Six strictly correlated electrons in a harmonic dot

In the continuous plane, six electrons have the angle-averaged density ρ of oscillator orbitals of unit length. By radial nodes and angular momentum, the occupations are 2 in (0, 0) and 4 in (0, 1). Pairs at distance d repel with w = 1/d − 1/√(d² + 16). V is the least mean repulsion of any plan, a joint distribution of the 6 positions with density ρ.

Bounds on V are rounded outwards (lower ones down, upper ones up), and percentages come from the printed numbers unless stated otherwise.

A first bound uses only ∫r²ρ = 2·1 + 4·2 = 10. As Σ_{i<j} d² = 6Σ|r_i|² − |Σr_i|², the mean d² of the 15 pairs is at most (2/5)·10 = 4, and since w is falling and convex in d², V is at least 15 times w at that d²: V ≥ 4.14.

Upper bounds. The mean number N(r) within r is 1, 2, … at r = 0.663, 0.926, 1.15, 1.39, 1.69. Cut ρ into 2400 thin annuli of equal weight, deal them into 400 equally likely configurations, optimize each one's angles and rotate it at random. Placing electrons at N(r) = t, 1 + t, 2 + t, … for 0 < t < 1 gives V ≤ 5.6339, the zigzag t, 2 − t, 2 + t, 4 − t, 4 + t, … gives 5.5850, and annealing the deal gives 5.5546 (5 s).

Lower bounds. Suppose w ≥ g = u(r) + u(r′) + Σ_{l≤L} K_l(r, r′) cos lθ at all radii and mutual angles θ, where each kernel K_l is positive semidefinite. Summed over all pairs and self-pairs, its term is a sum of squared multipole moments, which average at least those of ρ (zero for l > 0). So V ≥ 5∫ρu + ½∬ρρK₀ − ½Σ∫ρK_l(r, r). A semidefinite program finds g in 18 radial splines, and interval arithmetic checks it everywhere, lowering it slightly where needed. Gaps to the best plan are relative to its repulsion:
L | unknowns | V ≥ | gap | time | g at r = r′ = 1.2
0 | 171 | 3.6811 | 34% | 4 s | 0.202
1 | 342 | 5.1061 | 8.1% | 5 s | 0.351 + 0.201 cos θ
2 | 513 | 5.4830 | 1.3% | 8 s | 0.437 + 0.317 cos θ + 0.082 cos 2θ
3 | 684 | 5.5465 | 0.15% | 9 s | 0.482 + 0.383 cos θ + 0.129 cos 2θ + 0.028 cos 3θ
4 | 855 | no gain | 0.15% | 10 s | 0.482 + 0.383 cos θ + 0.129 cos 2θ + 0.029 cos 3θ
Terms of g under 0.0005 in size are left out.

So 5.5465 ≤ V ≤ 5.5546. What follows is uncertified. In the best plan, multipole fluctuations account for 11% of the unrounded gap (l = 0), 15% (l = 1), 9% (l = 2) and 4% (l = 3). The rest is any other l, w − g on the plan's pairs, and discretization.

The bound's derivative approximates the Kantorovich potential v = δV/δρ; a trap −v would balance the repulsion. The last three columns are averages over the best plan, for an electron at r and for the count within r:
r | N(r) | ρ | v − v(2.2) | outward force | distance to nearest neighbour | count's variance
0.31 | 0.20 | 0.69 | 2.12 | 0.50 | 1.2 | 0.16
0.52 | 0.60 | 0.75 | 1.98 | 0.92 | 1.2 | 0.24
0.7 | 1.12 | 0.77 | 1.80 | 1.2 | 1.2 | 0.11
0.85 | 1.68 | 0.76 | 1.61 | 1.3 | 1.2 | 0.72
0.97 | 2.19 | 0.72 | 1.45 | 1.4 | 1.2 | 0.93
1.1 | 2.77 | 0.65 | 1.26 | 1.4 | 1.3 | 0.41
1.2 | 3.21 | 0.59 | 1.12 | 1.4 | 1.2 | 0.27
1.3 | 3.65 | 0.51 | 0.981 | 1.4 | 1.2 | 0.41
1.5 | 4.42 | 0.37 | 0.714 | 1.3 | 1.3 | 0.60
1.6 | 4.74 | 0.30 | 0.590 | 1.2 | 1.4 | 0.40
1.9 | 5.45 | 0.14 | 0.263 | 0.96 | 1.6 | 0.25
2.2 | 5.80 | 0.054 | 0 | 0.77 | 1.8 | 0.16

How closely the rounded series for g follow w at r = r′ = 1.2:
θ | w | L = 1 | L = 2 | L = 4
15° | 2.943 | 0.545 | 0.814 | 0.984
30° | 1.363 | 0.525 | 0.753 | 0.878
45° | 0.845 | 0.493 | 0.661 | 0.732
60° | 0.594 | 0.452 | 0.555 | 0.580
75° | 0.450 | 0.403 | 0.448 | 0.449
90° | 0.359 | 0.351 | 0.355 | 0.353
105° | 0.299 | 0.299 | 0.284 | 0.292
120° | 0.259 | 0.251 | 0.238 | 0.255
150° | 0.215 | 0.177 | 0.203 | 0.215
180° | 0.202 | 0.150 | 0.202 | 0.199

Each program's dual is a relaxed pair distribution. In any plan 6 + 2⟨Σ_{i<j} cos lθ⟩ is a mean square, but these distributions need to keep it nonnegative only for l ≤ L:
l | L = 1 | L = 2 | L = 4 | plan
1 | 0.2 | 0.4 | 0.4 | 0.5
2 | −19 | 0.7 | 1.0 | 0.6
3 | 19 | −13 | 0.6 | 0.5
4 | 24 | 26 | 2.5 | 1.3
5 | −11 | 6 | 17 | 15
6 | −1.5 | 12 | 8 | 12

Some of the plan's configurations, as radii and angles from the outermost, with their repulsion before rounding:
1.6 at 0°, 1.3 at 74°, 1.3 at 287°, 1.1 at 216°, 1.1 at 145°, 0.22 at 4°: repulsion 5.88
2.0 at 0°, 1.4 at 76°, 1.2 at 290°, 1.1 at 218°, 0.99 at 146°, 0.38 at 12°: repulsion 5.68
1.9 at 0°, 1.7 at 88°, 1.2 at 224°, 0.95 at 296°, 0.91 at 153°, 0.48 at 39°: repulsion 5.56
2.3 at 0°, 1.6 at 131°, 1.4 at 247°, 0.90 at 60°, 0.71 at 321°, 0.56 at 182°: repulsion 5.32
2.0 at 0°, 1.6 at 125°, 1.5 at 244°, 0.81 at 59°, 0.70 at 311°, 0.63 at 181°: repulsion 5.40